Testing the correlations of five spins 3/2

Let Cᵢⱼ = 4⟨Sᵢ·Sⱼ⟩, with ħ = 1. Does any state have these values?
  (a) C₁₂ = 4.7, C₁₃ = 0.3, C₁₄ = −5.8, C₁₅ = −10.2, C₂₃ = −1, C₂₄ = −2, C₂₅ = −13.2, C₃₄ = −12.5, C₃₅ = −1, C₄₅ = −1
  (b) C₁₂ = 0, C₁₃ = 6.3, C₁₄ = −7.2, C₁₅ = −2.1, C₂₃ = −4.5, C₂₄ = 0, C₂₅ = −10.5, C₃₄ = −6.3, C₃₅ = 0, C₄₅ = −0.9
  (c) C₁₂ = −10.5, C₁₃ = −4.4, C₁₄ = 5.8, C₁₅ = 3.1, C₂₃ = 1.4, C₂₄ = −8.8, C₂₅ = −8.1, C₃₄ = −8.9, C₃₅ = −12.3, C₄₅ = −0.1

(a) Each lies in a pair's range, [−15, 9]. The total spin S of a group fixes Σ Sᵢ·Sⱼ over its pairs at [S(S+1) − Σ s(s+1)]/2, and two groups with largest spins a ≥ b have a scalar product of at least −b(a + 1). So sums of C have floors, which the tables test on each group of sites.

For three sites, the sum over all pairs is at least 4·(3/4 − 3·(15/4))/2, at S = 1/2. The sum from each site in turn to the rest, such as C₁₂ + C₁₃, is at least 4·(−3/2)·4.
sites | all pairs ≥ −21 | each site with the rest ≥ −24
1 2 3 | 4 | 5, 3.7, −0.7
1 2 4 | −3.1 | −1.1, 2.7, −7.8
1 2 5 | −18.7 | −5.5, −8.5, −23.4
1 3 4 | −18 | −5.5, −12.2, −18.3
1 3 5 | −10.9 | −9.9, −0.7, −11.2
1 4 5 | −17 | −16, −6.8, −11.2
2 3 4 | −15.5 | −3, −13.5, −14.5
2 3 5 | −15.2 | −14.2, −2, −14.2
2 4 5 | −16.2 | −15.2, −3, −14.2
3 4 5 | −14.5 | −13.5, −13.5, −2

For four sites, the sum over all pairs is at least 4·(0 − 4·(15/4))/2, at S = 0. The sum from each site in turn to the rest, such as C₁₂ + C₁₃ + C₁₄, is at least 4·(−3/2)·(11/2). The three ways of splitting them into two pairs give sums such as C₁₃ + C₁₄ + C₂₃ + C₂₄, of at least 4·(−3)·4.
sites | all pairs ≥ −30 | each site with the rest ≥ −33 | two against two ≥ −48
1 2 3 4 | −16.3 | −0.8, 1.7, −13.2, −20.3 | −8.5, −14.6, −9.5
1 2 3 5 | −20.4 | −5.2, −9.5, −1.7, −24.4 | −24.1, −7.5, −9.2
1 2 4 5 | −27.5 | −11.3, −10.5, −8.8, −24.4 | −31.2, −8.5, −15.3
1 3 4 5 | −30.2 | −15.7, −13.2, −19.3, −12.2 | −29.5, −23.4, −7.5
2 3 4 5 | −30.7 | −16.2, −14.5, −15.5, −15.2 | −28.7, −27.7, −5

So no state has them: C₂₃ + C₂₄ + C₂₅ + C₃₄ + C₃₅ + C₄₅ = −1 − 2 − 13.2 − 12.5 − 1 − 1 = −30.7 is 2.3% beyond its floor, and is one of two sums in this table that fail.

(b) Each lies in a pair's range, [−15, 9].

sites | all pairs ≥ −21 | each site with the rest ≥ −24
1 2 3 | 1.8 | 6.3, −4.5, 1.8
1 2 4 | −7.2 | −7.2, 0, −7.2
1 2 5 | −12.6 | −2.1, −10.5, −12.6
1 3 4 | −7.2 | −0.9, 0, −13.5
1 3 5 | 4.2 | 4.2, 6.3, −2.1
1 4 5 | −10.2 | −9.3, −8.1, −3
2 3 4 | −10.8 | −4.5, −10.8, −6.3
2 3 5 | −15 | −15, −4.5, −10.5
2 4 5 | −11.4 | −10.5, −0.9, −11.4
3 4 5 | −7.2 | −6.3, −7.2, −0.9

sites | all pairs ≥ −30 | each site with the rest ≥ −33 | two against two ≥ −48
1 2 3 4 | −11.7 | −0.9, −4.5, −4.5, −13.5 | −5.4, −18, 0
1 2 3 5 | −10.8 | 4.2, −15, 1.8, −12.6 | −10.8, −6.6, −4.2
1 2 4 5 | −20.7 | −9.3, −10.5, −8.1, −13.5 | −19.8, −3, −18.6
1 3 4 5 | −10.2 | −3, 0, −14.4, −3 | −15.6, −3, −1.8
2 3 4 5 | −22.2 | −15, −10.8, −7.2, −11.4 | −16.8, −22.2, −5.4

For five sites, the sum over all pairs is at least 4·(3/4 − 5·(15/4))/2, at S = 1/2. The sum from each site in turn to the rest, such as C₁₂ + C₁₃ + C₁₄ + C₁₅, is at least 4·(−3/2)·7.
sites | all pairs ≥ −36 | each site with the rest ≥ −42
1 2 3 4 5 | −25.2 | −3, −15, −4.5, −14.4, −13.5

All pass, which alone proves nothing. They belong to the mixture of 70% (2,5)↑₁↑₃↓₄, 20% (1,5)(2,3)↑₄ and 10% (2,3)↑₁↓₄↑₅, where (i,j) is a singlet and an arrow a fully polarized spin.

(c) Each lies in a pair's range, [−15, 9].

sites | all pairs ≥ −21 | each site with the rest ≥ −24
1 2 3 | −13.5 | −14.9, −9.1, −3
1 2 4 | −13.5 | −4.7, −19.3, −3
1 2 5 | −15.5 | −7.4, −18.6, −5
1 3 4 | −7.5 | 1.4, −13.3, −3.1
1 3 5 | −13.6 | −1.3, −16.7, −9.2
1 4 5 | 8.8 | 8.9, 5.7, 3
2 3 4 | −16.3 | −7.4, −7.5, −17.7
2 3 5 | −19 | −6.7, −10.9, −20.4
2 4 5 | −17 | −16.9, −8.9, −8.2
3 4 5 | −21.3 | −21.2, −9, −12.4

So no state has them: C₃₄ + C₃₅ + C₄₅ = −8.9 − 12.3 − 0.1 = −21.3 is 1.4% beyond its floor.